The vorticity at which a superconducting ring nucleates in a non-uniform field

The linearized Ginzburg–Landau operator H = (−i∇ − A)² − 6r² acts on the continuum ring 2/3 < r < 1, with ∂ψ/∂r = 0 at r = 2/3 and ∂ψ/∂r = −½ψ at r = 1. The field is B = 8 − 4r², in the hole too, so A_φ = 4r − r³. Which angular factor e^(imφ) has the lowest level E, and what is E?

Bounds are rounded outwards (lower ones down, upper ones up). Gaps come from the printed numbers.

The enclosed flux is Φ = 4r² − r⁴ quanta, and sector m has the potential (m − Φ)²/r² − 6r². Since 128/81 ≤ Φ ≤ 3, any m < 1 or m > 3 has a higher potential everywhere than the nearer of those two, and can't be lowest. Put r = 2/3 + (1/3)x and call the radial function f(x). For f > 0 obeying the boundary conditions, a sector's lowest level lies within the range of Hf/f (Barta). When its numerator and denominator are expanded in x^j(1 − x)^(n − j), with n the larger degree, Hf/f is a weighted mean of the ratios of their coefficients. Numerical solutions suggest separating the sectors at −1.8.

m = 2: Hf = [−(26244 + 26244x + 6561x²)f″ − (13122 + 6561x)f′ − (6620 + 23168x − 64x² + 656x³ + 2066x⁴ + 416x⁵ − 40x⁶ − 16x⁷ − x⁸)f]/(2916 + 2916x + 729x²), with f′(1) = −(1/6)f(1) and f′(0) = 0.
  f = 51 − x² − 2x³, f′ = −2x − 6x²,
  Hf/f = (−285132 − 787908x + 429788x² + 121050x³ − 59094x⁴ − 20688x⁵ + 5418x⁶ + 5364x⁷ + 843x⁸ − 96x⁹ − 33x¹⁰ − 2x¹¹)/(148716 + 148716x + 34263x² − 8748x³ − 6561x⁴ − 1458x⁵).
The ratios are −285132/148716 ≈ −1.92, −3924360/1784592 ≈ −2.20, −23131552/9700803 ≈ −2.38, −78513498/31529979 ≈ −2.49, −172260846/68079123 ≈ −2.53, −258134418/102522915 ≈ −2.52, −270711396/109863945 ≈ −2.46, −199273608/83759913 ≈ −2.38, −101120319/44513469 ≈ −2.27, −33738849/15700473 ≈ −2.15, −6665976/3306744 ≈ −2.02, −590490/314928 ≈ −1.88, all below −1.8.

m = 1: Hf = [−(26244 + 26244x + 6561x²)f″ − (13122 + 6561x)f′ − (5567 + 5024x − 2008x² + 1952x³ + 2228x⁴ + 416x⁵ − 40x⁶ − 16x⁷ − x⁸)f]/(2916 + 2916x + 729x²).
  f = 13 − x², f′ = −2x,
  Hf/f = (−19883 + 13420x + 57915x² − 20352x³ − 30972x⁴ − 3456x⁵ + 2748x⁶ + 624x⁷ − 27x⁸ − 16x⁹ − x¹⁰)/(37908 + 37908x + 6561x² − 2916x³ − 729x⁴).
The ratios are −19883/37908 ≈ −0.52, −185410/416988 ≈ −0.44, −716040/2053593 ≈ −0.35, −1459872/5963220 ≈ −0.24, −1599966/11307519 ≈ −0.14, −693036/14631030 ≈ −0.05, 378108/13083363 ≈ 0.03, 629856/7984008 ≈ 0.08, 301806/3182085 ≈ 0.09, 52488/747954 ≈ 0.07, 0/78732 ≈ 0.00, all above −1.8.

m = 3: Hf = [−(26244 + 26244x + 6561x²)f″ − (13122 + 6561x)f′ + (5449 − 41312x − 1880x² + 640x³ − 1904x⁴ − 416x⁵ + 40x⁶ + 16x⁷ + x⁸)f]/(2916 + 2916x + 729x²).
  f = 43 + 6x² − 9x³ + 2x⁴, f′ = 12x − 27x² + 8x³,
  Hf/f = (−80621 − 831632x + 936004x² − 472784x³ + 79602x⁴ − 79752x⁵ − 19224x⁶ + 16608x⁷ + 219x⁸ − 1096x⁹ − 58x¹⁰ + 23x¹¹ + 2x¹²)/(125388 + 125388x + 48843x² − 8748x³ − 16038x⁴ − 729x⁵ + 1458x⁶).
The ratios are −80621/125388 ≈ −0.64, −1799084/1630044 ≈ −1.10, −13532934/9703719 ≈ −1.39, −54589124/34961382 ≈ −1.56, −139181949/84859245 ≈ −1.64, −242433072/146102535 ≈ −1.66, −300209436/182857257 ≈ −1.64, −269079408/167538051 ≈ −1.61, −174780180/111473577 ≈ −1.57, −80901504/52506225 ≈ −1.54, −25531038/16612452 ≈ −1.54, −4966677/3168963 ≈ −1.57, −452709/275562 ≈ −1.64, all above −1.8.

So the ground state has m = 2. Polynomials fitted to flatten Hf/f about the numerical energies, checked exactly, for it and for m = 3, which lies about 0.767 higher:
degree | E ≥ | E ≤ | m = 3 level ≥ | ≤ | E's gap/splitting | seconds
3 | −2.45 | −1.82 | −2.1 | −0.1 | 0.82 | 0.01
4 | −2.35 | −2.17 | −1.66 | −1.31 | 0.23 | 0.02
6 | −2.2635 | −2.2607 | −1.501 | −1.490 | 0.0037 | 0.02
8 | −2.262154 | −2.262085 | −1.49558 | −1.49527 | 9.0e-5 | 0.03
11 | −2.26211954 | −2.26211937 | −1.49542830 | −1.49542739 | 2.2e-7 | 0.03

The candidate sectors' lowest levels are about −0.113 (m = 1), −2.262 (m = 2) and −1.495 (m = 3). The commutator bound H ≥ B − 6r² would claim −2, which is false here: it omits a boundary term.

The lowest sector as B is scaled:
factor | m | lower | upper
0.3 | 1 | −2.4075 | −2.4074
0.55 | 1 | −2.4376 | −2.4375
0.85 | 2 | −2.3960 | −2.3959
1 | 2 | −2.2622 | −2.2621
1.1 | 2 | −1.9853 | −1.9852
So E is lower at factor 0.55 than at 0.3, although the field is stronger.